Exactly solvable pieces for the mixed-spin (1, 1/2) Heisenberg model on the triangle-decorated hyperhoneycomb lattice, J = (1, 1, 1, 1)

Spins 1 (A and B sites) and 1/2 (C sites) sit on the infinite hyperhoneycomb lattice with an extra site joined to both ends of every bond. Its 3D cell has ten sites (A1 to A4, B1, B2, C1 to C4), and A4(0,0,1) is A4 shifted by (0,0,1) cells. Each cell's 18 bonds form four symmetry classes:
class 1, J₁ = 1: A1–A4(0,0,1), A2–A3 (original bonds, making dimers)
class 2, J₂ = 1: A1–B1, A2–B2, A3–B2, A4–B1(0,0,−1) (making three-site paths)
class 3, J₃ = 1: A1–A2, A1–A2(0,1,0), A3–A4, A3–A4(1,0,0) (original bonds, making chains)
class 4, J₄ = 1: A1–C1, A1–C2, A2–C1, A2–C2(0,−1,0), A3–C3(1,0,0), A3–C4, A4–C3, A4–C4 (making chains)
H = Σ J Sᵢ·Sⱼ counts each bond once, with ħ = 1. Bound the ground-state energy per site, e.

Decimal bounds are rounded outwards (lower ones down, upper ones up). Gaps and percentages come from the printed numbers.

Let cₖ be the mean of ⟨S·S⟩ over class k. The classes have 1/5, 2/5, 2/5 and 4/5 bonds per site, so e = (1/5)c₁ + (2/5)c₂ + (2/5)c₃ + (4/5)c₄. An operator inequality on a small piece, averaged over its symmetry copies, constrains c₁, c₂, c₃ and c₄ in any state. Minimizing e under such constraints gives a lower bound. A piece's sites are numbered as listed, and a sum of spins shares its letter with its quantum number.

Single bonds allow −2 ≤ c₁, c₂, c₃ ≤ 1 for spins 1 and 1 and −1 ≤ c₄ ≤ 1/2 for spins 1/2 and 1, so e ≥ −14/5, with the optimum c = (−2, −2, −2, −1).

Stars.
(a) On the four-arm star {A1, C1, C2, B1, A4(0,0,1)}, K = S₂+S₃+S₄+S₅ and T = S₁+K give S₁·K = (1/2)T(T+1) − (1/2)K(K+1) − 1, with minimum −4 at (K, T) = (3, 2) (next −3 at (2, 1), then −2 at (1, 0)). Its bonds 1–5 (class 1), 1–4 (class 2) and 1–2, 1–3 (class 4) give c₁ + c₂ + 2c₄ ≥ −4, which the last optimum's −6 violates.
(b) On the five-arm star {A1, C1, C2, A2, B1, A2(0,1,0)}, K = S₂+…+S₆ and T = S₁+K give S₁·K = (1/2)T(T+1) − (1/2)K(K+1) − 1, with minimum −5 at (K, T) = (4, 3) (next −4 at (3, 2), then −3 at (2, 1)). Its bonds 1–5 (class 2), 1–4, 1–6 (class 3) and 1–2, 1–3 (class 4) give c₂ + 2c₃ + 2c₄ ≥ −5, which the last optimum's −8 violates.
By (a) and (b), e = (1/5)(c₁ + c₂ + 2c₄) + (1/5)(c₂ + 2c₃ + 2c₄) ≥ −4/5 − 1 = −9/5, now at c = (−1, −3/2, −1, −3/4).

Simplices.
(c) On the triangle {A1, B1, A4(0,0,1)}, T = S₁+S₂+S₃ gives S₁·S₂ + S₁·S₃ + S₂·S₃ = (1/2)T(T+1) − 3, with minimum −3 at T = 0 (next −2 at 1, then 0 at 2). Its bonds 1–3 (class 1) and 1–2, 2–3 (class 2) give c₁ + 2c₂ ≥ −3, which the last optimum's −4 violates.
(d) On the triangle {C1, A1, A2}, T = S₁+S₂+S₃ gives S₁·S₂ + S₁·S₃ + S₂·S₃ = (1/2)T(T+1) − 19/8, with minimum −2 at T = 1/2 (next −1/2 at 3/2, then 2 at 5/2). Its bonds 2–3 (class 3) and 1–2, 1–3 (class 4) give c₃ + 2c₄ ≥ −2, which the last optimum's −5/2 violates.
By (c) and (d), e = (1/5)(c₁ + 2c₂) + (2/5)(c₃ + 2c₄) ≥ −3/5 − 4/5 = −7/5, now at c = (0, −3/2, −5/4, −3/8).

Pieces with weighted inner bonds.
(e) On the triangle {C1, A1, A2}, K = S₂+S₃ and T = S₁+K give 4S₁·K + S₂·S₃ = 2T(T+1) − (3/2)K(K+1) − 7/2, with minimum −5 at (K, T) = (1, 1/2) and (2, 3/2) (next −2 at (0, 1/2), then 1 at (1, 3/2)). Its bonds 2–3 (class 3) and 1–2, 1–3 (class 4), counted with their weights, give c₃ + 8c₄ ≥ −5, which the last optimum's −17/4 satisfies.
(f) On the 5-site piece {A1, C1, C2, B1, A4(0,0,1)}, K = S₄+S₅, L = S₂+S₃+K and T = S₁+L give S₁·L + S₄·S₅ = (1/2)T(T+1) − (1/2)L(L+1) + (1/2)K(K+1) − 3, with minimum −4 at (K, L, T) = (0, 1, 0) and (1, 2, 1) (next −3). Its bonds 1–5 (class 1), 1–4, 4–5 (class 2) and 1–2, 1–3 (class 4) give c₁ + 2c₂ + 2c₄ ≥ −4, which the last optimum's −15/4 satisfies.
(g) On the three-triangle windmill {A1, C1, A2, C2, A2(0,1,0), B1, A4(0,0,1)}, K = S₂+S₃, L = S₄+S₅, M = S₆+S₇, N = K+L+M and T = S₁+N give 3S₁·N + 3S₆·S₇ + 2S₄·S₅ + 2S₂·S₃ = (3/2)T(T+1) − (3/2)N(N+1) + (3/2)M(M+1) + L(L+1) + K(K+1) − 29/2, with minimum −16 at (K, L, M, N, T) = (1/2, 1/2, 0, 1, 0), (1/2, 1/2, 1, 2, 1), (1/2, 3/2, 0, 2, 1), (1/2, 3/2, 1, 3, 2) and others (next −13). Its bonds 1–7 (class 1), 1–6, 6–7 (class 2), 1–3, 1–5 (class 3) and 1–2, 1–4, 2–3, 4–5 (class 4), counted with their weights, give 3c₁ + 6c₂ + 6c₃ + 10c₄ ≥ −16, which the last optimum's −81/4 violates.
By (e), (f) and (g), e = (1/55)(c₃ + 8c₄) + (1/110)(c₁ + 2c₂ + 2c₄) + (7/110)(3c₁ + 6c₂ + 6c₃ + 10c₄) ≥ −1/11 − 2/55 − 56/55 = −63/55, now at c = (−7/11, −12/11, −3/11, −13/22).

Trial states give upper bounds.
Point the spins in a plane, with A1 at 0°, A2 at 150°, A3 at 30°, A4 at 180°, B1 at 240°, B2 at 270°, C1 at 255°, C2 at 255°, C3 at 285°, C4 at 285°, and turn them by 0°, 0° and 300° per cell along the three axes. Then c₁ = cos 120°, c₂ = cos 120°, c₃ = cos 150° and c₄ = (1/2)cos 105°, so e ≤ −0.7499.
Put A2 and A4 down and A1, A3, B1, B2, C1, C2, C3 and C4 up in every cell. Then 2 of 2, 2 of 4, 4 of 4 and 4 of 8 bonds are antiparallel, so c = (−1, 0, −1, 0) and e ≤ −3/5 = −0.6.
On each antiparallel bond, with i up and j down, now apply exp(−2iθ SˣᵢSʸⱼ), and write s = sin θ, u = cos θ. These gates commute, and a partner of spin S shortens a site's mean spin by u^(2S). Summing 2S over a site's partners gives m = 6 (A1, A3), 10 (A2, A4) and 2 (B1, B2, C1, C2, C3, C4). With g = uᵐ⁻¹, a gated bond's ⟨S·S⟩ is multiplied by gᵢgⱼ + s(gᵢ + gⱼ), and any other's by u^(2S) for each partner that its ends don't share:
  c₁ = −u¹⁴ − su⁵ − su⁹
  c₂ = (1/2)u⁴ − (1/2)u¹⁰ − (1/2)su − (1/2)su⁹
  c₃ = −u¹⁴ − su⁵ − su⁹
  c₄ = (1/4)u⁴ − (1/4)u¹⁰ − (1/4)su − (1/4)su⁹
At s = 0.17, c ≈ (−1.1214, −0.1185, −1.1214, −0.0593) and e ≤ −0.7676.
Or isolate the bonds {A1, B1} and {A3, B2} and the two-arm stars {A2, C1, C2(0,−1,0)} and {A4, C3, C4}, repeated in every cell. Rotation-averaged ground states make all other bonds vanish. On {A2, C1, C2(0,−1,0)}, K = S₂+S₃ and T = S₁+K give S₁·K = (1/2)T(T+1) − (1/2)K(K+1) − 1, with minimum −2 at (K, T) = (1, 0). So e ≤ (−2 × 2 − 2 × 2)/10 = −4/5 = −0.8.

Each row keeps the pieces above it, except in the last column. Gaps run from the exact fractions above to the −4/5 of the product of pieces, relative to its magnitude.
pieces added | inequalities kept for these pieces (the strongest for each left side) | e ≥ | gap | e ≥ from these and single bonds
single bonds | 8 | −2.8000 | 250% | −2.8000
stars | 29 | −1.8000 | 125% | −1.8000
simplices | 2 | −1.4000 | 75% | −1.4000
pieces with weighted inner bonds | 68 | −1.1455 | 43% | −1.1455
Of the inequalities kept in all rows together, 92 aren't printed above, as no bound in the table needs them.

So −1.1455 ≤ e ≤ −0.8000. The product of pieces, with c = (0, −1, 0, −1/2), leaves slack 1 in (e), 1 in (f) and 5 in (g). Multiplied by 1/55, 1/110 and 7/110, that is 5%, 3% and 92% of the gap of 19/55. With e ≤ −4/5, the inequalities above force c₃ ≤ 0.715; c₄ ≥ −0.715.